BHe⁶⁺ at a bond length of 4, lowest π state: from a local energy fitted at a few configurations to a proof

An electron moves around two fixed nuclei on the z axis: A, of charge 5, at z = −2, and B, of charge 2, at z = 2. The boron nucleus is A, not B. The electron's distances are a from A and b from B. E is the lowest level with angular momentum 1 about the z axis. In atomic units, without the constant Coulomb energy between A and B,
  H = −∇²/2 + V, with V = −5/a − 2/b.
A large variational calculation gives E ≈ −3.61934 (computed), and the continuum for this symmetry starts at 0. The task is to prove a lower bound without a basis set.

The configurations are |a − b| ≤ 4 ≤ a + b. Let c = (a² + b² − 16)/(2ab), the cosine of the angle between the directions to A and B. The lowest state is unique and has no nodes beyond those that its symmetry forces, so it is χ times a function of a and b, where χ = x + iy. As ∇²χ = 0, ∇²(χf) = χΔf, where Δf = ∇²f + 2∇χ·∇f/χ. Then
  |∇a|² = 1, |∇b|² = 1, ∇a·∇b = c, Δa = 4/a, Δb = 4/b.

The local energy of φ = χ exp(−S) is
  W = Hφ/φ = V + ΔS/2 − |∇S|²/2.
For any state ψ of this form, integration by parts gives ⟨ψ|H − W|ψ⟩ = ∫|∇ψ − ψ∇φ/φ|²/2 ≥ 0, so E ≥ inf W (Barta's inequality). Here S must be finite inside the region. It may have cusps, but no kink across a surface, which would add a delta function to W. It is easy to choose the coefficients that maximize the lowest W on a sample of configurations, but that proves nothing, since the optimum tends to push W down wherever it is not sampled. So minimize W numerically to find a counterexample, a simple configuration where W is lower, add it to the sample, and optimize again. The coefficients are rounded one at a time, optimizing the rest again. Rounding can lower W a little. The final bound is a round number just below inf W, and its gap to E comes from the printed numbers. Where W can diverge, the constraint is that its leading coefficient is not negative. Limits are for ε → 0⁺.

Take S = αa + βb + γ(a − b)² + δ(a − b)⁵ + η ln(4.3 + a − b), for which
  ∂S/∂a = α + 2γ(a − b) + 5δ(a − b)⁴ + η/(4.3 + a − b),
  ∂S/∂b = β − 2γ(a − b) − 5δ(a − b)⁴ − η/(4.3 + a − b),
  ΔS = 4α/a + 8γ(a − b)/a + 20δ(a − b)⁴/a + 4β/b − 8γ(a − b)/b − 20δ(a − b)⁴/b + 4γ + 40δ(a − b)³ − 4γc − 40δc(a − b)³ + 4η/(a(4.3 + a − b)) − 4η/(b(4.3 + a − b)) − 2η/(4.3 + a − b)² + 2ηc/(4.3 + a − b)².
The last three terms of S were picked by scanning about 35 simple ones, with constants sized from the variational wave function. That scan already optimized S over all configurations, and proved E ≥ −3.647 with
  S = 2.196a + 0.36b − 0.055(a − b)² − 0.00017(a − b)⁵ + 0.04 ln(4.3 + a − b).
Here the coefficients are found again from a sample, and the known optimum's gap to E sets how finely to round, and when to stop.

Begin with a sample of typical configurations, drawn at random from the variational wave function and moved to the nearest points of a coarse grid:
  a = 0.75, b = 4.25 (on the side of A): W ≈ −7.137 + 2.667α + 0.4706β − 14.2γ + 1143δ + 1.826η − (0.7071α + 0.2912β − 2.912γ + 312.1δ + 0.5199η)² − (0.6444β + 4.511γ − 483.5δ − 0.8055η)²
  a = 0.85, b = 3.35 (on the side of A): W ≈ −6.479 + 2.353α + 0.597β − 5.356γ − 192.1δ + 0.4471η − (0.7071α − 0.5035β − 6.053γ + 236.4δ + 0.6725η)² − (0.4965β + 2.482γ − 96.97δ − 0.2758η)²
  a = 0.5, b = 4 (on the side of A): W ≈ −10.5 + 4α + 0.5β − 22.625γ + 1822.2δ + 2.9102η − (0.70711α + 0.044194β − 4.6404γ + 497.39δ + 0.82864η)² − (0.70572β + 4.9401γ − 529.51δ − 0.88216η)²
  a = 1.25, b = 3.75 (on the side of A): W ≈ −4.5333 + 1.6α + 0.53333β − 3.2533γ − 116.67δ + 0.2716η − (0.70711α − 0.028284β − 3.677γ + 143.63δ + 0.40855η)² − (0.70654β + 3.5327γ − 138δ − 0.39252η)²
  a = 0.75, b = 3.75 (on the side of A): W ≈ −7.2 + 2.6667α + 0.53333β − 10.311γ + 192δ + 0.90467η − (0.70711α − 0.17285β − 5.2797γ + 356.38δ + 0.67689η)² − (0.68566β + 4.1139γ − 277.69δ − 0.52743η)²
  a = 1.5, b = 4.5 (on the side of A): W ≈ −3.7778 + 1.3333α + 0.44444β − 4.2963γ + 80δ + 0.37694η − (0.70711α + 0.34046β − 2.1999γ + 148.49δ + 0.28204η)² − (0.61975β + 3.7185γ − 251δ − 0.47673η)²
  a = 0.25, b = 3.75 (between A and B, on the side of A): W ≈ −20.53 + 8α + 0.5333β − 48.27γ + 3887δ + 6.208η − (0.7071α − 0.7071β − 9.899γ + 1061δ + 1.768η)²
  a = 1.125, b = 4.875 (on the side of A): W ≈ −4.8547 + 1.7778α + 0.41026β − 9.9031γ + 1165.9δ + 1.9025η − (0.70711α + 0.5822β − 0.93677γ + 123.5δ + 0.22709η)² − (0.40129β + 3.0097γ − 396.79δ − 0.72963η)²
  a = 0.6, b = 3.6 (on the side of A): W ≈ −8.8889 + 3.3333α + 0.55556β − 13.426γ + 250δ + 1.178η − (0.70711α − 0.43867β − 6.8746γ + 464.04δ + 0.88137η)² − (0.55459β + 3.3275γ − 224.61δ − 0.42661η)²
  a = 1.625, b = 5.375 (on the side of A): W ≈ −3.449 + 1.2308α + 0.37209β − 6.2182γ + 732.06δ + 1.1946η − (0.70711α + 0.62868β − 0.5882γ + 77.546δ + 0.14259η)² − (0.32367β + 2.4275γ − 320.03δ − 0.58849η)²
  a = 0.5, b = 3.5 (between A and B, on the side of A): W ≈ −10.571 + 4α + 0.57143β − 16.571γ + 308.57δ + 1.4539η − (0.70711α − 0.70711β − 8.4853γ + 572.76δ + 1.0879η)²
  a = 1.75, b = 5.25 (on the side of A): W ≈ −3.238 + 1.143α + 0.381β − 4.925γ + 396.7δ + 0.6335η − (0.7071α + 0.5628β − 1.01γ + 108.3δ + 0.1804η)² − (0.4281β + 2.997γ − 321.2δ − 0.5351η)²
  a = 0.375, b = 4.125 (on the side of A): W ≈ −13.818 + 5.3333α + 0.48485β − 35.111γ + 4133.5δ + 6.7451η − (0.70711α + 0.26427β − 3.3213γ + 437.86δ + 0.80515η)² − (0.65587β + 4.919γ − 648.5δ − 1.1925η)²
  a = 0.625, b = 4.375 (on the side of A): W ≈ −8.4571 + 3.2α + 0.45714β − 19.863γ + 2338.4δ + 3.8158η − (0.70711α + 0.45659β − 1.8789γ + 247.7δ + 0.45549η)² − (0.53993β + 4.0495γ − 533.87δ − 0.98169η)²
  a = 1.05, b = 4.95 (on the side of A): W ≈ −5.1659 + 1.9048α + 0.40404β − 11.554γ + 1645.8δ + 3.2768η − (0.70711α + 0.65337β − 0.41916γ + 62.161δ + 0.13435η)² − (0.27039β + 2.109γ − 312.76δ − 0.67597η)²
The last nine were added one at a time, because the fits to smaller samples gave huge coefficients.

Round 1. The best coefficients for the sample are about η = −1.2, δ = 0.0047, γ = 1.025, β = −5.315 and α = 7.818, and the lowest W in it is then −3.553. That is above the computed E, so W must be lower somewhere else.
A counterexample is a = 4 + ε, b = ε (at B), where
  εW → 2β − 16γ − 2560δ − 20η/83 − 2.
With these coefficients that is −41, so W → −∞. Add it to the sample.

Round 2. The best coefficients for the sample are about η = 0.022, δ = −0.000143, γ = −0.0564, β = 0.369 and α = 2.193, and the lowest W in it is then −3.641.
A counterexample is a = 4.1, b = 0.1 (on the axis, on the side of B), where
  W ≈ −21.22 + 0.4878α + 20β − 156.1γ − 24980δ − 2.351η − (0.7071α + 0.7071β)².
With these coefficients that is −3.728. Add it to the sample.

Round 3. The best coefficients for the sample are about η = 0.023, δ = −0.000145, γ = −0.057, β = 0.373 and α = 2.19, and the lowest W in it is then −3.642.
A counterexample is a = 4.5, b = 0.5 (on the axis, on the side of B), where
  W = −α²/2 − αβ − β²/2 + 4α/9 + 4β − 256γ/9 − 40960δ/9 − 320η/747 − 46/9.
With these coefficients that is −3.659. Add it to the sample.

Round 4. The best coefficients for the sample are about η = 0.039, δ = −0.000166, γ = −0.0554, β = 0.362 and α = 2.194, and the lowest W in it is then −3.641.
A counterexample is a = 1, b = 4 (on the side of A), where
  W ≈ −5.5 + 2α + 0.5β − 7.25γ + 135δ + 0.6361η − (0.7071α + 0.08839β − 3.712γ + 250.6δ + 0.4759η)² − (0.7016β + 4.209γ − 284.1δ − 0.5397η)².
With these coefficients that is −3.648. Add it to the sample.

Round 5. The best coefficients for the sample are about η = 0.062, δ = −0.000195, γ = −0.053, β = 0.346 and α = 2.2, and the lowest W in it is then −3.642.
A counterexample is a = 0.5, b = 4.2 (on the side of A), where
  W ≈ −10.476 + 4α + 0.47619β − 24.976γ + 2744.9δ + 4.3452η − (0.70711α + 0.3182β − 2.8779γ + 364.44δ + 0.64818η)² − (0.63147β + 4.6729γ − 591.73δ − 1.0524η)².
With these coefficients that is −3.649. Add it to the sample.

Round 6. The best coefficients for the sample are about η = 0.031, δ = −0.00017, γ = −0.056, β = 0.351 and α = 2.195, and the lowest W in it is then −3.643.
A counterexample is a = 1, b = 3.7 (on the side of A), where
  W ≈ −5.541 + 2α + 0.5405β − 5.527γ − 75.54δ + 0.4524η − (0.7071α − 0.1252β − 4.494γ + 221.2δ + 0.5202η)² − (0.6959β + 3.758γ − 184.9δ − 0.435η)².
With these coefficients that is −3.649. Add it to the sample.

Round 7. The best coefficients for the sample are about η = 0.059, δ = −0.00019, γ = −0.0531, β = 0.352 and α = 2.204, and the lowest W in it is then −3.644.
A counterexample is a = 0.64, b = 4.3 (on the side of A), where
  W ≈ −8.2776 + 3.125α + 0.46512β − 18.524γ + 1922.5δ + 3.0008η − (0.70711α + 0.37252β − 2.4492γ + 300.2δ + 0.5228η)² − (0.60103β + 4.3995γ − 539.25δ − 0.9391η)².
With these coefficients that is −3.648. Add it to the sample.

Round 8. The best coefficients for the sample are about η = 0.038, δ = −0.000167, γ = −0.0552, β = 0.36 and α = 2.194, and the lowest W in it is then −3.645.
No configuration is much lower now. With S = 2.194a + 0.36b − 0.0552(a − b)² − 0.000167(a − b)⁵ + 0.038 ln(4.3 + a − b), the inequality W ≥ −3.648, with its denominators cleared, was verified rigorously for all configurations by Bernstein subdivision. That proves E ≥ −3.648, which leaves a gap of 0.029 to the computed E. This bound is worse than the −3.647 that the scan had already proved. Without rounding, the lowest W in the sample could reach −3.645 (computed). So no coefficients can give more than about that, and the rest of the gap needs more terms.